Order of two Bloch levels at Γ in an orthorhombic lattice with space group Pnnn

A particle in the infinite continuum has H = −∇² + V, with

V = 0.4 C₁ − 0.3 C₂ + 0.3 C₃ − 0.6 C₄
C₁ = sin x sin z
C₂ = cos 2z
C₃ = sin x sin y
C₄ = cos x cos y cos z

The coordinates are the phases bᵢ·r of the cell's reciprocal basis, so ∇² = ∂x² + 1.5∂y² + 0.5∂z², with energies in units of ħ²b₁²/2m. Reciprocal vectors G = (h, j, l) have integer entries, and |G|² = h² + 1.5j² + 0.5l².

At Bloch vector k = (0, 0, 0), sector A is odd under (x, y, z) → (−x, y + π, z + π), (x + π, −y, z + π) and (x + π, y + π, −z). Sector B is even under (−x, −y, −z), and odd under (−x, y + π, z + π) and (x + π, −y, z + π). Bound their lowest levels, E_A and E_B, and Δ = E_B − E_A.

Bounds are rounded outwards (lower ones down, upper ones up). Percentages and bounds on Δ come from the printed numbers.

Term by term V ≥ −(0.4×1 + 0.3×1 + 0.3×1 + 0.6×1) = −1.6, and subdividing the cell proves V ≥ v = −0.901.

Sector A has symmetrized waves of kinetic energy 0.5, 1, 1.5, …, of which ten are needed.

function | kinetic energy t | mean square
f₁ = sin z | 0.5 | 1/2
f₂ = sin x | 1 | 1/2
f₃ = sin y | 1.5 | 1/2
f₄ = sin x sin y sin z | 3 | 1/8
f₅ = sin x cos 2z | 3 | 1/4
f₆ = cos 2x sin z | 4.5 | 1/4
f₇ = cos x cos y sin 2z | 4.5 | 1/8
f₈ = sin 3z | 4.5 | 1/2
f₉ = cos 2x sin y | 5.5 | 1/4
f₁₀ = sin 2x cos y cos z | 6 | 1/8

C₁f₁ = (1/2) f₂ − (1/2) f₅
C₂f₁ = −(1/2) f₁ + (1/2) f₈
C₃f₁ = f₄
C₄f₁ = (1/2) f₇
Vf₁ = 0.15 f₁ + 0.2 f₂ + 0.3 f₄ − 0.2 f₅ − 0.3 f₇ − 0.15 f₈
C₁f₂ = (1/2) f₁ − (1/2) f₆
C₂f₂ = f₅
C₃f₂ = (1/2) f₃ − (1/2) f₉
C₄f₂ = (1/2) f₁₀
Vf₂ = 0.2 f₁ + 0.15 f₃ − 0.3 f₅ − 0.2 f₆ − 0.15 f₉ − 0.3 f₁₀

So f₁ has energy θ = 0.5 + 0.15 = 0.65, and squared couplings (after normalization) w₂ = 0.2² = 0.04, w₄ = 0.3²/4 = 0.0225, w₅ = 0.2²/2 = 0.02, w₇ = 0.3²/4 = 0.0225 and w₈ = 0.15² = 0.0225. Orthogonal to f₁ and f₂, H ≥ t + v ≥ 1.5 − 0.901 = 0.599. So E = 0.487 is a lower bound if the Schur complement of H − E on f₁ and f₂ is nonnegative. Each other function lowers that by at most the product of its couplings over t + v − E, which leaves 1/2 × [[a, b], [b, c]], with
a = 0.163 − 0.0425/1.612 − 0.045/3.112 ≥ 0.1221
c = 0.513 − 0.0225/0.112 − 0.045/1.612 − 0.02/3.112 − 0.01125/4.112 − 0.0225/4.612 ≥ 0.2701
|b| = |0.2 − 0.03/1.612| ≤ 0.1814
As a > 0 and ac ≥ b², E_A ≥ 0.487. From above, f₁ + u f₂ has energy (0.65 + 0.4 u + u²)/(1 + u²), and u = −0.45 gives E_A ≤ 0.560.

Sector B starts at t = 0.5, 2.5, 3, …, of which eleven are needed.

function | t | mean square
g₁ = cos z | 0.5 | 1/2
g₂ = cos x cos y | 2.5 | 1/4
g₃ = sin x sin y cos z | 3 | 1/8
g₄ = sin x sin 2z | 3 | 1/4
g₅ = cos 2x cos z | 4.5 | 1/4
g₆ = cos x cos y cos 2z | 4.5 | 1/8
g₇ = cos 3z | 4.5 | 1/2
g₈ = sin 2x cos y sin z | 6 | 1/8
g₉ = cos 2y cos z | 6.5 | 1/4
g₁₀ = sin 2x sin 2y | 10 | 1/4
g₁₁ = cos 2x cos 2y cos z | 10.5 | 1/8

C₁g₁ = (1/2) g₄
C₂g₁ = (1/2) g₁ + (1/2) g₇
C₃g₁ = g₃
C₄g₁ = (1/2) g₂ + (1/2) g₆
Vg₁ = −0.15 g₁ − 0.3 g₂ + 0.3 g₃ + 0.2 g₄ − 0.3 g₆ − 0.15 g₇
C₁g₂ = (1/2) g₈
C₂g₂ = g₆
C₃g₂ = (1/4) g₁₀
C₄g₂ = (1/4) g₁ + (1/4) g₅ + (1/4) g₉ + (1/4) g₁₁
Vg₂ = −0.15 g₁ − 0.15 g₅ − 0.3 g₆ + 0.2 g₈ − 0.15 g₉ + 0.075 g₁₀ − 0.15 g₁₁

Here θ = 0.5 − 0.15 = 0.35, and w₂ = 0.3²/2 = 0.045, w₃ = 0.3²/4 = 0.0225, w₄ = 0.2²/2 = 0.02, w₆ = 0.3²/4 = 0.0225 and w₇ = 0.15² = 0.0225. Keeping g₁ and g₂, with E = 0.2903 below 3 − 0.901:
a = 0.0597 − 0.0425/1.8087 − 0.045/3.3087 ≥ 0.0226
c = 1.10485 − 0.03375/3.3087 − 0.01/4.8087 − 0.01125/5.3087 − 0.0028125/8.8087 − 0.005625/9.3087 ≥ 1.08952
|b| = |−0.15 − 0.0225/3.3087| ≤ 0.15681
As a > 0 and ac ≥ b², E_B ≥ 0.2903. From above, g₁ + u g₂ has energy (0.35 − 0.3 u + 1.25 u²)/(1 + 0.5 u²), and u = 0.14 gives E_B ≤ 0.3293.

So far −0.2697 ≤ Δ ≤ −0.1577, which already puts B lower. Now let P project on a sector's n functions of least kinetic energy, listed above or not. Ritz's upper bound ignores the rest. Schur's lower bound keeps the couplings to them, but lowers V to −0.901 among them. Aronszajn's lowers W = V + 0.901 ≥ 0 to WP(PWP)⁻¹PW, and also bounds the second level, which Temple's inequality needs.

sector | n | Ritz (upper) | Schur | Aronszajn | Temple | (upper − best lower)/splitting | time
A | 1 | 0.65 | 0.03 | 0.06 | no bound | 253% | 3 ms
A | 3 | 0.556 | 0.524 | 0.526 | 0.391 | 13% | 3 ms
A | 9 | 0.5354 | 0.5336 | 0.5336 | 0.5191 | 0.77% | 3 ms
A | 20 | 0.533922 | 0.533888 | 0.533889 | 0.533259 | 0.014% | 4 ms
A | 44 | 0.53389166 | 0.53389157 | 0.53389158 | 0.53388909 | 3.4×10⁻⁵% | 5 ms
B | 1 | 0.350 | 0.279 | 0.284 | 0.249 | 28% | 2 ms
B | 4 | 0.314 | 0.298 | 0.298 | 0.289 | 6.9% | 2 ms
B | 9 | 0.30093 | 0.30071 | 0.30072 | 0.30019 | 0.090% | 2 ms
B | 23 | 0.3007474 | 0.3007377 | 0.3007378 | 0.3006976 | 0.0041% | 4 ms
B | 51 | 0.30073845 | 0.30073842 | 0.30073842 | 0.30073825 | 1.3×10⁻⁵% | 6 ms

Hence −0.23315324 ≤ Δ ≤ −0.23315313, and B is lower. Among all the levels at this k (uncertified), E_A is band 3 and E_B is band 2.

First-order perturbation theory gives Δ = −0.3. Second order gives 0.65 − 0.04/0.5 − 0.0425/2.5 − 0.045/4 ≈ 0.54175 for A, which is provably too high, by about 3.4% of |Δ|. For B it gives 0.35 − 0.045/2 − 0.0425/2.5 − 0.045/4 ≈ 0.29925, which is provably too low, by about 0.64% of |Δ|.

Against E_B ≈ 0.3007384, at n = 9 the Ritz value, 0.3009269, is 0.0001885 too high and the Schur bound, 0.3007164, is 0.0000220 too low. The omitted part of the state has mean kinetic energy 8.5 and mean potential −0.07 (uncertified), where the bound assumes −0.901. Giving every omitted function the least of their kinetic energies, 6.5, makes the Schur bound 0.3006244, which multiplies its error by 5.2. Using the floor −1.6 instead makes the Schur bound 0.3006935, which multiplies its error by 2.0.